One electron on the bare nuclei of C₂H₅FSi (SMILES C=C(F)[SiH3])

The 9 nuclei of C₂H₅FSi are fixed by this idealized Z-matrix, in bohr and degrees:
C1
C2 C1 2.55
F3 C2 2.55 C1 117
Si4 C2 3.45 C1 126 F3 180
H5 C1 2.05 C2 120 F3 0
H6 C1 2.05 C2 123 F3 180
H7 Si4 2.8 C2 110 C1 0
H8 Si4 2.8 C2 111 C1 −120
H9 Si4 2.8 C2 111 C1 120
One nonrelativistic electron in ℝ³ has H = −½Δ − Σ Zᵢ/rᵢ in atomic units. We enclose the deepest levels of this ion, C₂H₅FSi³⁹⁺.

Bounds are rounded outwards (lower ones down, upper ones up). Percentages come from the printed numbers.

Near a nucleus Z, the other 8 attract by Φ + U₁ + U₂ + …, where the multipole Uₗ has the angular mean square (Mₗrˡ)²/(2l+1), so M₁ is the field. Its 1s level should be near e = −Z²/2 − Φ. Distances are shown rounded, but all sums use them unrounded.
F3: Φ = 6/4.35 + 6/2.55 + 14/5.14 + 1/4.76 + 1/6.26 + 1/7.42 + 2×1/6.13 ≈ 7.289, so e ≈ −47.789. The fields, 0.92 from C2, 0.53 from Si4, 0.32 from C1, 0.044 from H5 and 4 more, combine to M₁ = 1.72; M₂ = 0.462 and M₃ = 0.149.
Si4: Φ = 6/5.36 + 6/3.45 + 9/5.14 + 1/7.23 + 1/5.79 + 3×1/2.8 ≈ 5.992, so e ≈ −103.992. The fields, 0.50 from C2, 0.34 from F3, 0.21 from C1, 0.13 from H7 and 4 more, combine to M₁ = 0.909; M₂ = 0.186 and M₃ = 0.080.

Cutting space into disjoint balls and their exterior, with Neumann conditions, lowers every level. For a nucleus alone in a ball of radius d, the slopes of hydrogen's regular s and p solutions at Zd give floors, in units of Z²: Si (d = 1) has its first two levels above −0.501×196 and −0.127×196; F (d = 1.2) has its first two levels above −0.501×81 and −0.136×81; C (d = 0.7) has no level under −0.522×36; H (d = 0.6) has no level under −2.557. In C2's ball the others attract by at most Σ Z/(distance − 0.7) ≈ 6/1.85 + 9/1.85 + 14/2.75 + 1/3.29 + 1/3.35 + 1/4.43 + 2×1/4.46, which rounds up to 14.5. The exterior's potential is harmonic, so it is lowest on some ball's surface. For each ball, here are that attraction, the floors under its first two levels, and the floor under the potential on its surface.
ball | others | first | second | surface
C1 | 10.7 | −29.5 | – | −19.3
C2 | 14.5 | −33.3 | – | −23.1
F3 | 11.0 | −51.6 | −22.1 | −18.5
Si4 | 8.1 | −106.3 | −33.0 | −22.1
H5 (the worst H) | 11.0 | −13.6 | – | −12.7
So at most 2 levels lie under ρ = −33.3, set by C2's first level, and the ground energy is at least −106.3, against −800 for the united atom. The balls tried give no ρ a full hartree above the 1s levels of C, so those aren't enclosed.

With that count, Temple's lower bound lies about σ²/(−33.3 − e) under the energy of a trial function with variance σ². A plain 1s has σ² ≈ M₁²/Z² + 9M₂²/2Z⁴ + 45M₃²/Z⁶. The factor 1 + Σ Uₗ(1/(lZ²) + r/((l+1)Z)), over l ≤ L, cancels those multipoles and gains about 9M₁²/4Z⁴ + 15M₂²/2Z⁶ + 525M₃²/8Z⁸.
F3: σ² ≈ 1.72²/81 + 0.462²/1458 + 0.149²/11810 ≈ 0.037, and with every remainder bounded it is at most 0.037, costing 0.037/14.5 = 0.0026. Polarizing gains 0.0010 + 3.0×10⁻⁶ + 3.4×10⁻⁸, and leaves σ² ≤ 0.00020, 1.1×10⁻⁵, 7.9×10⁻⁶ for L = 1, 2, 3.
Si4: σ² ≈ 0.909²/196 + 0.186²/8537 + 0.080²/167323 ≈ 0.0042, and with every remainder bounded it is at most 0.0043, costing 0.0043/70.7 = 6.1×10⁻⁵. Polarizing gains 4.8×10⁻⁵ + 3.4×10⁻⁸ + 2.8×10⁻¹⁰, and leaves σ² ≤ 4.5×10⁻⁶, 5.8×10⁻⁸, 1.8×10⁻⁸ for L = 1, 2, 3.

Lehmann's method treats the 2 functions together: if (H−λ)(H−ρ) is negative on the span of m of them, m levels lie between λ and ρ. Terms between sites are bounded by Cauchy–Schwarz. This and Ritz's upper bounds take 0.2 s of interval arithmetic. The table has each level's enclosure without polarization, its widths before rounding as L grows, and the best enclosure.
level | near | L=0 | widths at L=1, 2, 3 | best | width/Φ
1 | Si4 | [−103.992470, −103.992409] | 6×10⁻⁸, 8×10⁻¹⁰, 2×10⁻¹⁰ | [−103.992457626, −103.992457625] | 2×10⁻⁸%
2 | F3 | [−47.7915, −47.7889] | 1×10⁻⁵, 7×10⁻⁷, 5×10⁻⁷ | [−47.7899650, −47.7899645] | 7×10⁻⁶%

To more digits F3's e is in [−47.7889466, −47.7889465], so level 2 lies between 0.00101 and 0.00102 below it. The balls' −106.3 was 2.2% too low.